Quantum free energy of a cubic–quartic well at T = 1

With ħ and Boltzmann's constant 1, H = p²/2 + V on the whole line, and V = (1/4)x⁴ + x³ + (1/2)x². Bound F = −T ln Z, where Z = tr e^(−H/T).

Bounds are rounded outwards (lower ones down, upper ones up), and the gaps between them come from the printed numbers, unless stated otherwise.

Take a Gaussian state centred at −7/3 with variances 1/3 in x and 4/3 in p. By Wick, ⟨x⁴⟩ = 3310/81, ⟨x³⟩ = −406/27 and ⟨x²⟩ = 52/9, so ⟨H⟩ = 2/3 + 1655/162 − 406/27 + 26/9 = −205/162. The variances' product is (n + ½)² = 4/9, and that Bose occupation n gives the entropy S = (n + 1)ln(n + 1) − n ln n ≈ 0.4785. Any state has ⟨H⟩ − TS ≥ F (Gibbs–Bogoliubov), so F ≤ −1.7439.

Oscillator states |n⟩ of frequency 2 about −7/3 have ⟨H⟩ ≈ 0.0937500n² + 1.92708n − 1.60745, whose lowest values are −1.607, 0.413, 2.622, 5.018, 7.601. By Peierls's inequality their Boltzmann factors sum to at most Z, so all those with n ≤ 39 together give F ≤ −1.7459.

From below, V = (3/8)x² + (7/4)x − 49/64 + P with P = (1/4)(x² + 2x − 7/4)² ≥ 0. Dropping P lowers every level, and leaves a harmonic well with floor −539/192 at −7/3 and ω² = 3/4. The floor plus T ln(2 sinh(ω/2T)), about −2.8073 − 0.1128, gives F ≥ −2.9201.

Golden–Thompson, tr e^(A+B) ≤ tr e^A e^B, puts F above its classical value: Z ≤ √(T/2π) ∫e^(−V/T). The first factor is 0.39894, and interval arithmetic puts the integral at most 19.811, so F ≥ −2.0673. Keeping ω²(x + 9/4)²/2 with the kinetic energy, for ω = 5/4, Mehler's kernel gives Z ≤ √(ω/(2π sinh(ω/T))) ∫exp((κ(x + 9/4)² − V)/T) with κ = ω²/2 − Tω tanh(ω/2T) ≈ 0.08800. The first factor is 0.3524, and with κ unrounded the integral is at most 21.243, so F ≥ −2.0131.

Jensen's inequality for paths about their centroid (Feynman–Hibbs) smears V with variance 1/(12T) = 1/12 into (1/4)x⁴ + x³ + (5/8)x² + (1/4)x + 3/64. The same formula then bounds Z from below, with an integral of at least 16.496, so F ≤ −1.8841. Binding paths to their centroid with frequency ω = 2 (Feynman–Kleinert) cuts the variance to v = (T/ω²)(u coth u − 1) ≈ 0.07826, where u = ω/2T, and adds T ln(sinh u/u) − ω²v/2 ≈ 0.00492. The potential is then about 0.25x⁴ + x³ + 0.6174x² + 0.2348x + 0.04864. Unrounded, it gives an integral of at least 16.591, so F ≤ −1.8899.

Another split, picked for its gap in a larger basis, is V = 2x² + 5x − 25/4 + P with P = (1/4)(x² + 2x − 5)². Now keep P, and let Π project on the harmonic well's lowest states. The levels of ΠHΠ bound F from above. Replacing P by the smaller PΠ(ΠPΠ)⁻¹ΠP (Bazley–Fox) bounds it from below, and changes only finitely many harmonic levels, so the rest sum exactly. Gaps are relative to the estimated mean energy above V's minimum, Δ ≈ 1.61.
states | F ≥ | F ≤ | gap/Δ | time
2 | −4.707 | −0.822 | 241% | <0.01 s
4 | −2.271 | −1.642 | 39% | <0.01 s
6 | −1.907 | −1.874 | 2.0% | <0.01 s
8 | −1.8955 | −1.8910 | 0.28% | <0.01 s
12 | −1.894420 | −1.894321 | 0.0061% | <0.01 s
16 | −1.8944015 | −1.8943990 | 0.00016% | <0.01 s
24 | −1.8944011 | −1.8944010 | 6.2×10⁻⁶% | <0.01 s
With 8 states the first levels lie in [−1.648, −1.644], [0.071, 0.078], [0.946, 0.953], [2.19, 2.23], [3.64, 3.76]. With the first split, 12 states would leave an unrounded gap of 0.31% of Δ. That split's harmonic bound beats the first row's lower bound.

These are the bounds on F over a range of temperatures, with each simple method's parameters chosen anew.
T | harmonic: F ≥ | classical: F ≥ | Mehler: F ≥ | 24 states | Gaussian: F ≤ | Peierls: F ≤ | Hibbs: F ≤ | Kleinert: F ≤
4 | −8.365 | −6.440 | −6.419 | [−6.393, −6.392] | −5.812 | −5.994 | −6.391 | −6.392
2 | −4.366 | −3.080 | −3.053 | [−2.997, −2.996] | −2.556 | −2.602 | −2.994 | −2.995
1 | −2.921 | −2.068 | −2.014 | [−1.895, −1.894] | −1.743 | −1.745 | −1.884 | −1.889
1/2 | −2.472 | −2.013 | −1.881 | [−1.666, −1.665] | −1.626 | −1.626 | −1.607 | −1.651
1/4 | −2.380 | −2.211 | −2.002 | [−1.647, −1.646] | −1.619 | −1.620 | −1.414 | −1.625